Stark shift of 3-methyl-1-butyne at 120 kV/cm

Treat 3-methyl-1-butyne (SMILES C#CC(C)C) as a rigid rotor with principal axes a, b and c, ignoring nuclear spin. Its calculated dipole (B3LYP/def2-SVPD) is 0.75 D along the a axis and 0.13 D along the c axis. With no angular momentum about the field, a state is a function of the field's direction n = (x, y, z) in the frame (a, b, c). In GHz, with its rounded rotational constants, a coupling of 0.5034 per D·kV/cm and L = −i n×∇ on the unit sphere,

H = 7.91 L_x² + 3.78 L_y² + 2.8 L_z² − 45.3x − 7.9z.

Bound its lowest eigenvalue E, and how well 120 kV/cm orients the dipole. All claims are about this model, not about experiment.

Bounds, including derived ones and any figure marked "at least", are rounded outwards (lower ones down, upper ones up), and the field term's minimum is rounded down. Gaps and percentages come from the printed bounds.

The field term alone gives E ≥ −45.9837. To use the kinetic energy, take Barta's bound E ≥ min Hψ/ψ with ψ = exp(k·n). The linear part of this local energy is (6.58k_x − 45.3)x + (11.69k_z − 7.9)z, when k_y = 0, and the rest is −7.91(n×k)_x² − 3.78(n×k)_y² − 2.8(n×k)_z². Cancelling the linear part, with k ≈ (6.88, 0, 0.676), proves E ≥ −181, worse than before. The better choice k = (2.21, 0, 0.31) has

Hψ/ψ ≈ −30.758x − 4.276z − 0.363x² + 5.179xz − 14.436y² − 18.462z².

Add 18.86(x² + y² + z² − 1), which is zero, and complete the squares:

18.5(x + 0.14z − 0.8314)² + 4.424y² + 0.03553(z + 0.426)² − 31.653.

Done in exact fractions, this gives E ≥ −31.66.

From above, k = (2.6, 0, 0.35) has |⟨n⟩| = coth 2|k| − 1/(2|k|) = 0.8094668, with |k| = 2.623452, and energy (0.8094668/2.623452)(3.29·2.6² + 5.845·0.35² − 45.3·2.6 − 7.9·0.35). Hence E ≤ −30.110.

For a convergent ladder, keep the spherical harmonics up to J, and within the rest replace the field term by its minimum, about −45.9837. That lowers H and leaves only shell J + 1 coupled; higher shells lie above 2.8(J + 2)(J + 3) − 45.9837. At J = 0 the coupled levels solve E = −45.3²/[3(−39.40 − E)] − 7.9²/[3(−34.29 − E)], the rest of shell 1 lies at −35.27, and the bound is the least of all these.

J | lower | Ritz (upper) | gap/|E| | time
0 | −53 | 0 | 176% | 6 ms
1 | −43 | −23 | 66% | 6 ms
2 | −32.7 | −29.0 | 12% | 9 ms
3 | −30.28 | −30.06 | 0.73% | 6 ms
4 | −30.1704 | −30.1622 | 0.027% | 7 ms
5 | −30.16751 | −30.16731 | 0.00066% | 8 ms
6 | −30.167454 | −30.167450 | 1.3×10⁻⁵% | 10 ms

So the exponentials miss E by 4.9% from below and 0.19% from above, and the ladder passes them at J = 3 and J = 4. Second-order perturbation theory, −(45.3²/6.58 + 7.9²/11.69)/3 = −105.7, is too low by at least 75. Harmonic libration about the field, with quanta 16.47 and 18.65, gives half their sum less 45.9837, or −28.42, too high by at least 1.7. Taken alone, the dipole along a gives [−29.741, −29.740] and the dipole along c gives [−1.6219, −1.6218]; their sum is too low by at least 1.1.

E is concave in the field, and its slope against the relative field is −√(45.3² + 7.9²)⟨cos⟩, for the angle between dipole and field. At 118.8 and 121.2 kV/cm it is at least −29.79588 and −30.53948, against at most −30.16745 midway. So (−29.79588 + 30.16745)/0.01 ≤ √(45.3² + 7.9²)⟨cos⟩ ≤ (−30.16745 + 30.53948)/0.01, and for 3-methyl-1-butyne ⟨cos⟩ lies in [0.8080, 0.8091]. The last Ritz state has ⟨n⟩ = (0.802, 0, 0.108), uncertified, for a dipole along (0.985, 0, 0.172). The next eigenvalue of this H, 6.58 above E without a field, lies in [−9.165945, −9.165891] by the last row's matrices, which is 21.0015 to 21.0016 above it.

Gaps and ratios use the printed bounds unless stated. Intermediate decimals and uncertified values are each rounded from full precision. The comparisons with E use the table's best bounds, which are tighter than the worked exponentials'.